A separable force with a repulsive part

(a) An s wave u(r), with u(0) = 0, has the energy ∫u′² − g(∫Au)² + h(∫Bu)², where A = e^(−r), B = e^(−4r), g = 8 and h = 200. Enclose its lowest energy E₀.
(b) As in (a), with g = 20.
(c) As in (a), with g = 60.

Bounds are rounded outwards (lower ones down, upper ones up), and the test's values are rounded towards 1. Gaps and percentages come from the rounded numbers as printed.

(a) Dropping both positive terms, E₀ ≥ −g∫A² = −8(1/2) = −4. To keep the kinetic energy, let [·, ·] be the form of the inverse of κ² − d²/dr², so that [e^(−ar), e^(−br)] = 1/((a + b)(a + κ)(b + κ)). By Cauchy–Schwarz, E₀ ≥ −κ² exactly when g([A, A] − [A, B]²/(1/h + [B, B])) ≤ 1.

Without the repulsion, κ = 9/8 passes, as g[A, A] = 8(32/289) = 256/289 ≤ 1. So E₀ ≥ −81/64.

At κ = 2/3, [A, A] = 9/50, [A, B] = 9/350 and [B, B] = 9/1568. The test gives 8(9/50 − (9/350)²/(421/39200)) ≤ 0.948, so E₀ ≥ −4/9.

At κ = 3/5, [A, A] = 25/128, [A, B] = 5/184 and [B, B] = 25/4232. The test gives 8(25/128 − (5/184)²/(577/52900)) ≥ 1.02, so E₀ < −9/25.

So −0.445 ≤ E₀ ≤ −0.360, a gap of 22% of the binding energy. Numerically (uncertified) E₀ ≈ −0.3822. On the same scale the lower bounds −4.000, −1.266 and −0.445 miss it by 947%, 231% and 16%, and the upper by 5.8%.

(b) Dropping both positive terms, E₀ ≥ −g∫A² = −20(1/2) = −10.

Without the repulsion, κ = 7/3 passes, as g[A, A] = 20(9/200) = 9/10 ≤ 1. So E₀ ≥ −49/9.

At κ = 7/4, [A, A] = 8/121, [A, B] = 16/1265 and [B, B] = 2/529. The test gives 20(8/121 − (16/1265)²/(929/105800)) ≤ 0.958, so E₀ ≥ −49/16.

At κ = 5/3, [A, A] = 9/128, [A, B] = 9/680 and [B, B] = 9/2312. The test gives 20(9/128 − (9/680)²/(257/28900)) ≥ 1.012, so E₀ < −25/9.

So −3.063 ≤ E₀ ≤ −2.777, a gap of 10% of the binding energy. Numerically (uncertified) E₀ ≈ −2.8388. On the same scale the lower bounds −10.000, −5.445 and −3.063 miss it by 252%, 92% and 7.9%, and the upper by 2.2%.

(c) Dropping both positive terms, E₀ ≥ −g∫A² = −60(1/2) = −30.

Without the repulsion, κ = 5 passes, as g[A, A] = 60(1/72) = 5/6 ≤ 1. So E₀ ≥ −25.

At κ = 4, [A, A] = 1/50, [A, B] = 1/200 and [B, B] = 1/512. The test gives 60(1/50 − (1/200)²/(89/12800)) ≤ 0.985, so E₀ ≥ −16.

At κ = 11/3, [A, A] = 9/392, [A, B] = 9/1610 and [B, B] = 9/4232. The test gives 60(9/392 − (9/1610)²/(377/52900)) ≥ 1.11, so E₀ < −121/9.

So −16.00 ≤ E₀ ≤ −13.44, a gap of 16% of the binding energy. Numerically (uncertified) E₀ ≈ −15.652. On the same scale the lower bounds −30.00, −25.00 and −16.00 miss it by 92%, 60% and 2.2%, and the upper by 14%.